Temple and Schur bounds for Fe₂Cr₂ as a cubane

Sites 1, 4 are Fe³⁺ (s = 5/2); sites 2, 3 are Cr³⁺ (s = 3/2). H = Σ J Sᵢ·Sⱼ over 6 bonds (model values, cm⁻¹):
J = 30 on 1–4
J = 10 on 1–2, 1–3, 2–4
J = 8 on 3–4
J = 7 on 2–3
Bound E(S), the lowest energy of total spin S, and find the ground state's spin.

Bounds are rounded outwards (lower ones down, upper ones up), and the squared elements w and the terms of Schur's sum are rounded up. Errors and differences come from the printed numbers.

With S(…) summing spins, H is H₀ = 30 S₁·S₄ + 7 S₂·S₃ + 10 S(1,4)·S(2,3) plus V = −2 S₃·S₄. If S(1,4) and S(2,3) have spins a and b, H₀ has Kambe's levels ε = 10 a(a+1) − 1.5 b(b+1) + 5 S(S+1) − 288.75. Also −2 S₃·S₄ ≥ −2×(3/2)×(5/2) = −7.5.

By Weyl, a sector's nth level is at least its nth ε − 7.5; ρ is this bound for n = 2. Its first Kambe state has ⟨H⟩ = η ≥ E, where each bond of V adds J × projection factors × the dot product of the groups it joins. V's squared elements w to other states follow from 6j symbols, and only nonzero ones are listed. Temple gives E ≥ η − Σw/(ρ − η) if η < ρ. The Schur complement gives E ≥ L if L < ρ and Σ w/(ε − 7.5 − L) ≤ η − L.

S = 0, 4 multiplets: (a, b) = (0, 0) at ε = −288.75, (1, 1) at −271.75, (2, 2) at −237.75, (3, 3) at −186.75.
  η = −288.75 + 0 = −288.75, and ρ = −279.25.
  To (1, 1) at −271.75: w = 2²×175/16 = 43.75
  Temple: E ≥ −288.75 − 43.75/9.5 ≥ −293.36.
  Schur: L = −292.15 works, as 43.75/12.9 ≤ 3.392 ≤ 3.4.

S = 1, 10 multiplets: (a, b) = (0, 1) at ε = −281.75, (1, 2) at −267.75, (1, 1) at −261.75, (1, 0) at −258.75, …
  η = −281.75 + 0 = −281.75, and ρ = −275.25.
  To (1, 2) at −267.75: w = 2²×35/6 < 23.34
  To (1, 1) at −261.75: w = 2²×35/24 < 5.834
  To (1, 0) at −258.75: w = 2²×175/48 < 14.59
  Temple: E ≥ −281.75 − 43.764/6.5 ≥ −288.49.
  Schur: L = −285.23 works, as 23.34/9.98 + 5.834/15.98 + 14.59/18.98 ≤ 2.339 + 0.366 + 0.769 = 3.474 ≤ 3.48.

Diagonalization certifies −290.96430 ≤ E(0) ≤ −290.96429. Errors from that upper end, relative to η − E ≈ −288.75 + 290.96429 = 2.21429, with Schur and Ritz keeping the lowest Kambe states exactly:
  Weyl: ≥ −296.25 (239%)
  Temple: ≥ −293.36 (108%)
  1 state: ≥ −292.15 (54%), ≤ −288.75 (100%)
  2 states: ≥ −290.975 (0.48%), ≤ −290.919 (2.0%)
  3 states: ≥ −290.96431 (<0.01%), ≤ −290.96420 (<0.01%)
Second-order perturbation theory, −288.75 − 43.75/17 ≈ −291.32, is too low by 16% of η − E.

For other spins Weyl gives E(2) ≥ −275.25 from (0, 2), E(3) ≥ −254.25 from (0, 3), E(4) ≥ −194.25 from (1, 3), and no less for the rest. So S = 0 is lowest, by between −285.23 + 290.96429 = 5.73429 and −281.75 + 290.9643 = 9.2143 cm⁻¹.